Seven quantum particles joined as a network of 10 bonds: bounds from springs

Seven distinguishable particles of mass 1 move in the three-dimensional continuum at zero total momentum. They are bonded along 12, 14, 16, 23, 34, 35, 36, 45, 56, 67, and H = Σpᵢ²/2mᵢ + Σ_bonds v(r), with ħ = 1. Bound the ground-state energy E for v = ln r and v = r.

Bounds are rounded outwards (lower ones down, upper ones up), and the constants in their formulas in the safe direction. Percentages come from the printed numbers.

If the kinetic energy is at least Σap², with each p conjugate to its bond, then E is at least the sum of the lowest levels e(a) of ap² + v. The naive split divides each particle's 1/2m equally among its bonds. Any springs kr²/2 on the bonds give a split that wastes nothing: if their ground state has ⟨r²⟩ = (3/2)D on a bond, then a = kD²/2 and p = Σₗ⟨rₗ·r⟩pₗ/⟨r²⟩ (optimized Hall–Post). In the tables D, a and e are rounded down in turn, and sums count each bond of a row. For k = 1 the normal modes' z = ω² solve (z − 3)(z⁵ − 17z⁴ + 107z³ − 305z² + 381z − 161) = 0, and are 0.854, 1.85, 3, 3.66, 4.65, 5.99, so Σω = ΣD ≈ 10.53.
bonds | naive a | D | a
12 | 1/6 + 1/4 = 5/12 | 1.123276 | 0.630874
14 | 1/6 + 1/6 = 1/3 | 1.055296 | 0.556824
16 | 1/6 + 1/8 = 7/24 | 1.028234 | 0.528632
23 | 1/4 + 1/8 = 3/8 | 1.100658 | 0.605724
34 | 1/8 + 1/6 = 7/24 | 0.978756 | 0.478981
35 | 1/8 + 1/6 = 7/24 | 0.965718 | 0.466305
36 | 1/8 + 1/8 = 1/4 | 0.952126 | 0.453271
45 | 1/6 + 1/6 = 1/3 | 1.025324 | 0.525644
56 | 1/6 + 1/8 = 7/24 | 1.000484 | 0.500484
67 | 1/8 + 1/2 = 5/8 | 1.302666 | 0.848469

For v = ln r, scaling gives e(a) ≥ 1.04433 + (ln a)/2. The best springs obey k ∝ 1/D, solved by iteration (0.05 s) and rounded.
bond | naive e | e at k = 1 | tuned k | D | a | e
12 | 0.6065 | 0.8140 | 0.78 | 1.24989 | 0.60926 | 0.7965
14 | 0.4950 | 0.7515 | 0.87 | 1.12482 | 0.55037 | 0.7457
16 | 0.4282 | 0.7255 | 0.89 | 1.09553 | 0.53408 | 0.7307
23 | 0.5539 | 0.7936 | 0.81 | 1.20730 | 0.59031 | 0.7807
34 | 0.4282 | 0.6762 | 0.97 | 1.00824 | 0.49302 | 0.6907
35 | 0.4282 | 0.6628 | 1 | 0.98118 | 0.48135 | 0.6787
36 | 0.3511 | 0.6486 | 1 | 0.97833 | 0.47856 | 0.6758
45 | 0.4950 | 0.7227 | 0.92 | 1.06078 | 0.51761 | 0.7150
56 | 0.4282 | 0.6982 | 0.95 | 1.03156 | 0.50545 | 0.7031
67 | 0.8093 | 0.9621 | 0.59 | 1.66532 | 0.81812 | 0.9439
Summing over bonds gives E ≥ 5.0236 (naive), 7.4552 (k = 1) and 7.4608 (tuned k). Parabolas α + 0.464 kr²/2 that touch v lie above it, so envelope theory gives Σα + (3/2)Σω ≤ −0.4567 + 14.6737 × √0.464, and E ≤ 9.5387. A Gaussian with variances sD has ⟨H⟩ ≤ 3.6685/s + 5 ln s + 4.2421, so E ≤ 7.6939 at s = 0.734. Write it as exp(−ρ²/4s). Any function of this hyperradius ρ sees at most −0.81523∇² + 10 ln ρ − 9.9268 in 18 dimensions, the operator that reproduces those terms, so E ≤ 7.6479.
Thus 7.4608 ≤ E ≤ 7.6479. Relative to ⟨T⟩ = 5, the three splits fall short by 52%, 3.9% and 3.7%, and the envelope misses by 38%. Tuning the springs closes 3% of the gap left at k = 1.

For v = r, scaling gives e(a) ≥ 2.3381 a^(1/3). The best springs obey k ∝ 1/√D, solved by iteration (0.06 s) and rounded.
bond | naive e | e at k = 1 | tuned k | D | a | e
12 | 1.746 | 2.00529 | 0.91 | 1.170450 | 0.623328 | 1.99726
14 | 1.621 | 1.92354 | 0.94 | 1.084273 | 0.552554 | 1.91861
16 | 1.550 | 1.89051 | 0.96 | 1.053545 | 0.532779 | 1.89544
23 | 1.686 | 1.97828 | 0.92 | 1.141417 | 0.599303 | 1.97126
34 | 1.550 | 1.82937 | 0.99 | 0.991348 | 0.486471 | 1.83886
35 | 1.550 | 1.81309 | 0.99 | 0.975340 | 0.470887 | 1.81901
36 | 1.472 | 1.79603 | 1 | 0.963510 | 0.464175 | 1.81032
45 | 1.621 | 1.88694 | 0.96 | 1.042643 | 0.521810 | 1.88235
56 | 1.550 | 1.85634 | 0.97 | 1.016337 | 0.500976 | 1.85695
67 | 1.999 | 2.21347 | 0.82 | 1.429073 | 0.837322 | 2.20374
Summing over bonds gives E ≥ 16.345 (naive), 19.19286 (k = 1) and 19.19380 (tuned k). Parabolas α + 0.782 kr²/2 that touch v lie above it, so envelope theory gives Σα + (3/2)Σω ≤ 6.780 + 15.323 × √0.782, and E ≤ 20.331. A Gaussian with variances sD has ⟨H⟩ ≤ 3.8307/s + 16.608 √s, so E ≤ 19.249 at s = 0.597. Functions of its hyperradius see at most −0.85127∇² + 3.9693 ρ in 18 dimensions, so E ≤ 19.237.
Thus 19.19380 ≤ E ≤ 19.237. Relative to the best upper bound, the three splits fall short by 15%, 0.23% and 0.22%, and the envelope misses by 5.7%. Tuning the springs closes 2% of the gap left at k = 1.